A semiclassical series with a proved remainder for a deep well in hyperbolic space

(a) A particle in two-dimensional hyperbolic space of curvature −1 has H = −∇² + V with V = g²F² and F = (cosh²r + 3 sech²r) tanh r (ħ²/2m = 1), where r is the distance from a fixed point. E₀ is its lowest energy. Enclose E₀ for every g > 0.
(b) As in (a), with F = (2 cosh²r + 3 sech²r) tanh r.
(c) As in (a), with F = (4 cosh²r + 3 sech²r) tanh r.

Bounds are rounded outwards (lower ones down, upper ones up). Percentage gaps come from the rounded numbers as printed.

(a) The ground state has no node, so work among radial states. Here ∇²ψ = ψ″ + ψ′ coth r, with weight sinh r. Put y = sech²r ∈ (0, 1], so that y′ = −2y tanh r, tanh²r = 1 − y.

If exp(−∫W) decays, E₀ lies between the extremes of the local energy U = V + div W − W², where div W = W′ + W coth r. With W = gF + W₁, U = g(div F − 2FW₁) + A, where A = div W₁ − W₁². F grows while the corrections stay bounded, so the decay is assured.

Here div F = 3/y − 1 − 3y + 9y², which is 8 where F = 0. W₁ = −(3(1 + y)(3y − 1)/(2(1 + 3y²))) tanh r makes the bracket equal to that everywhere, and A = 3(1 + 3y)(−1 + 24y − 42y² + 3y⁴)/(4(1 + 3y²)²). Now
  (1 + 3y²)²(A + 3) = 9/4 + 63y/4 + 81y²/2 − 189y³/2 + 117y⁴/4 + 27y⁵/4 = (1 − y)[y²(1 − y)(171/4 + 27y/4) + 63y²/4 + 18y + 9/4] ≥ 0
  (1 + 3y²)²(5/2 − A) = 13/4 − 63y/4 − 15y²/2 + 189y³/2 + 81y⁴/4 − 27y⁵/4 = (y − 1/3)²[y²(63/4 − 27y/4) + 423y/4 + 45/4] + 50(y − 1/5)² ≥ 0
so 8g − 3 ≤ E₀ ≤ 8g + 5/2.

At three couplings, the last bounds on E₀ and their gap as a share of the energy itself are
g | lower | upper | numerical (uncertified) | gap
1 | 5.00 | 10.50 | 6.50 | 85%
4 | 29.0 | 34.5 | 29.2 | 19%
16 | 125.0 | 130.5 | 125.0 | 4.4%

(b) Here div F = 6/y − 2 − 3y + 9y², which is 10 where F = 0. W₁ = −(3(−2 + 2y + 3y²)/(2(2 + 3y²))) tanh r makes the bracket equal to that everywhere, and A = 3(−4 + 52y + 72y² − 192y³ + 3y⁴ + 9y⁵)/(4(2 + 3y²)²). Now
  (2 + 3y²)²(A + 2) = 5 + 39y + 78y² − 144y³ + 81y⁴/4 + 27y⁵/4 = y(1 − y)[y(1 − y)(135/4 + 27y/4) + 333y/4 + 39] + 5 ≥ 0
  (2 + 3y²)²(2157/1000 − A) = 2907/250 − 39y − 7029y²/250 + 144y³ + 17163y⁴/1000 − 27y⁵/4 = (y − 2/5)²[y²(11763/1000 − 27y/4) + 193113y/1250 + 410637/6250] + (174327/6250)(y − 1/5)² ≥ 0
so 10g − 2 ≤ E₀ ≤ 10g + 2157/1000.

At three couplings, the last bounds on E₀ and their gap as a share of the energy itself are
g | lower | upper | numerical (uncertified) | gap
1 | 8.00 | 12.16 | 9.39 | 44%
4 | 38.0 | 42.2 | 38.5 | 11%
16 | 158.0 | 162.2 | 158.3 | 2.7%

(c) Here div F = 12/y − 4 − 3y + 9y², which is 14 where F = 0. W₁ = −(3(−4 + 2y + 3y²)/(2(4 + 3y²))) tanh r makes the bracket equal to that everywhere, and A = 3(−16 + 144y + 156y² − 324y³ + 3y⁴ + 9y⁵)/(4(4 + 3y²)²). Now
  (4 + 3y²)²(A + 3/4) = 108y + 135y² − 243y³ + 9y⁴ + 27y⁵/4 = y(1 − y)[y(1 − y)(45/2 + 27y/4) + 819y/4 + 369/4] + 63y/4 ≥ 0
  (4 + 3y²)²(2 − A) = 44 − 108y − 69y² + 243y³ + 63y⁴/4 − 27y⁵/4 = (y − 1/2)²[y²(9 − 27y/4) + 4059y/16 + 2791/16] + 25/64 + 193y/64 + 8y² ≥ 0
so 14g − 3/4 ≤ E₀ ≤ 14g + 2.

At three couplings, the last bounds on E₀ and their gap as a share of the energy itself are
g | lower | upper | numerical (uncertified) | gap
1/2 | 6.25 | 9.00 | 7.66 | 36%
2 | 27.25 | 30.00 | 27.99 | 9.8%
8 | 111.25 | 114.00 | 111.68 | 2.5%